Consistent marginals for the spin-½ Heisenberg sawtooth chain with a field along z

Each cell n ∈ ℤ has spins aₙ and bₙ of length ½ (ħ = 1), and

H = Σₙ [aₙ·bₙ + bₙ·aₙ₊₁ + 2 aₙ·aₙ₊₁ − 0.5 (aᶻₙ + bᶻₙ)].

Bound the ground-state energy per cell, e, by requiring a cluster's density matrix to look translation invariant.

Gaps and percentages come from the printed, rounded numbers, unless stated otherwise.

On the consecutive sites a₁, b₁, a₂, b₂, a₃, b₃ (written a₁…b₃), sharing each term equally among its copies gives

K = (1/3) (a₁·b₁ + a₂·b₂ + a₃·b₃) + (1/2) (b₁·a₂ + b₂·a₃) + a₁·a₂ + a₂·a₃ − (1/6) (aᶻ₁ + aᶻ₂ + aᶻ₃ + bᶻ₁ + bᶻ₂ + bᶻ₃),

whose translates add up to H. The lowest sectors of K begin at −1.295 for total Sᶻ = 0 (20 states), −1.455 for 1 (15) and −1.234 for 2 (6). So e ≥ −1.455 (bounds are verified and rounded outwards). Averaged over translations, the true state has the same reduced density matrix (marginal) on a₁…b₂ and a₂…b₃, and minimizing ⟨K⟩ under that condition raises the bound to −1.286. To see what matters, each row below requires one more operator to have the same mean on all its copies in the cluster. Each was picked for its gain and simplicity, from up to 13 tried at that step.

operator | copies' means in the previous optimal density matrix | e ≥ | part of the full gain so far | lost if only this row is dropped (from unrounded values)
aₙ·bₙ | 0.01, 0.11, −0.39 | −1.340 | 68% | 20%
bˣₙaˣₙ₊₁ + bʸₙaʸₙ₊₁ | −0.04, −0.29 | −1.311 | 85% | under 0.1%
aᶻₙaˣₙ₊₁bˣₙ₊₁ + aᶻₙaʸₙ₊₁bʸₙ₊₁ | −0.035, 0.004 | −1.303 | 90% | 6%
aˣₙbˣₙ₊₁ + aʸₙbʸₙ₊₁ | −0.05, 0.04 | −1.296 | 94% | 0.5%
aᶻₙbˣₙaˣₙ₊₁ + aᶻₙbʸₙaʸₙ₊₁ | −0.012, 0.012 | −1.294 | 95% | 0.6%
aᶻₙ | 0.013, −0.051, −0.024 | −1.292 | 96% | 0.8%
bᶻₙ | 0.488, 0.470, 0.496 | −1.291 | 97% | 0.5%

The multipliers of these conditions add terms that cancel between translates. Rounded, they give the certificate

K′ = 0.32 a₁·b₁ + 0.6 a₂·b₂ + 0.08 a₃·b₃ + 0.5 b₁·a₂ + 0.5 b₂·a₃ + a₁·a₂ + a₂·a₃ − 0.08 aᶻ₁ − 0.2 aᶻ₂ − 0.22 aᶻ₃ − 0.26 bᶻ₁ − 0.2 bᶻ₂ − 0.04 bᶻ₃ + 0.08 (bˣ₁aˣ₂ + bʸ₁aʸ₂) − 0.08 (bˣ₂aˣ₃ + bʸ₂aʸ₃) − 0.48 (aᶻ₁aˣ₂bˣ₂ + aᶻ₁aʸ₂bʸ₂) + 0.48 (aᶻ₂aˣ₃bˣ₃ + aᶻ₂aʸ₃bʸ₃) − 0.08 (aˣ₁bˣ₂ + aʸ₁bʸ₂) + 0.08 (aˣ₂bˣ₃ + aʸ₂bʸ₃) − 0.2 (aᶻ₁bˣ₁aˣ₂ + aᶻ₁bʸ₁aʸ₂) + 0.2 (aᶻ₂bˣ₂aˣ₃ + aᶻ₂bʸ₂aʸ₃).

The lowest sectors of K′ begin at −1.278 for total Sᶻ = 0, −1.293 for 1 and −1.287 for 2. So e ≥ −1.293. The last row's −1.291 uses the multipliers before rounding, and the full −1.286 uses all the conditions, in separate certificates.

Matrix-product states of bond dimension χ give e ≤ −1.142 (χ = 2), −1.179 (χ = 4), −1.184 (χ = 8) and −1.185 (χ = 16 to 32). The best product state found has −0.766, so the correlation energy is about 0.419. The table's three lower bounds impose no condition, equal means for the terms of H, and equal marginals. The gap from the third to −1.185 is given relative to the correlation energy.

best cluster tried of each length | states | no condition | terms of H | marginals | gap | time
a₁b₁a₂ | 8 | −1.75 | −1.75 | −1.75 | 135% | 0.4 s
a₁…b₂ | 16 | −1.833 | −1.75 | −1.75 | 135% | 0.04 s
a₁…a₃ | 32 | −1.363 | −1.303 | −1.301 | 28% | 0.05 s
a₁…b₃ | 64 | −1.455 | −1.303 | −1.286 | 24% | 0.09 s
a₁…a₄ | 128 | −1.363 | −1.277 | −1.272 | 21% | 0.1 s
a₁…b₄ | 256 | −1.382 | −1.276 | −1.269 | 20% | 0.3 s
a₁…a₅ | 512 | −1.300 | −1.236 | −1.222 | 8.8% | 3 s

Hence −1.222 ≤ e ≤ −1.185. The lower bound comes from the marginals on a₁…a₅, by a separate certificate that is not printed. On a₁…a₅, operators outside H close 27% of the gap left at −1.236.

uncertified mean (a selection) | optimum on 6 spins | on 9 | trial state
aₙ·bₙ | −0.041 | −0.060 | −0.064
bₙ·aₙ₊₁ | −0.055 | −0.060 | −0.064
aₙ·aₙ₊₁ | −0.481 | −0.440 | −0.417
aᶻₙ | −0.038 | −0.042 | −0.031
bᶻₙ | 0.492 | 0.487 | 0.479
bˣₙaˣₙ₊₁ + bʸₙaʸₙ₊₁ | −0.033 | −0.037 | −0.044
aᶻₙaˣₙ₊₁bˣₙ₊₁ + aᶻₙaʸₙ₊₁bʸₙ₊₁ | −0.021 | −0.023 | −0.022
aˣₙbˣₙ₊₁ + aʸₙbʸₙ₊₁ | 0.013 | 0.018 | 0.020

The optimum has entropy 1.02 bits on a₁…b₃ but 1.27 on a₁…b₂, a drop that no translation-invariant state can have. On a₁…a₅ the drop is 0.36 bits.

With coefficient g on O = aᶻₙ + bᶻₙ, equal marginals within a₁…b₄ and freshly optimized trial states with χ ≤ 16 give:

g | e ≥ | e ≤ | product state | gap | ⟨O⟩ at the optimum | in the trial state
−0.25 | −1.144 | −1.077 | −0.660 | 16% | 0.500 | 0.418
−0.5 | −1.269 | −1.185 | −0.766 | 20% | 0.500 | 0.448
−0.75 | −1.394 | −1.300 | −0.879 | 22% | 0.500 | 0.470
−1 | −1.519 | −1.420 | −1.000 | 24% | 0.500 | 0.488
−1.5 | −1.769 | −1.671 | −1.266 | 24% | 0.500 | 0.516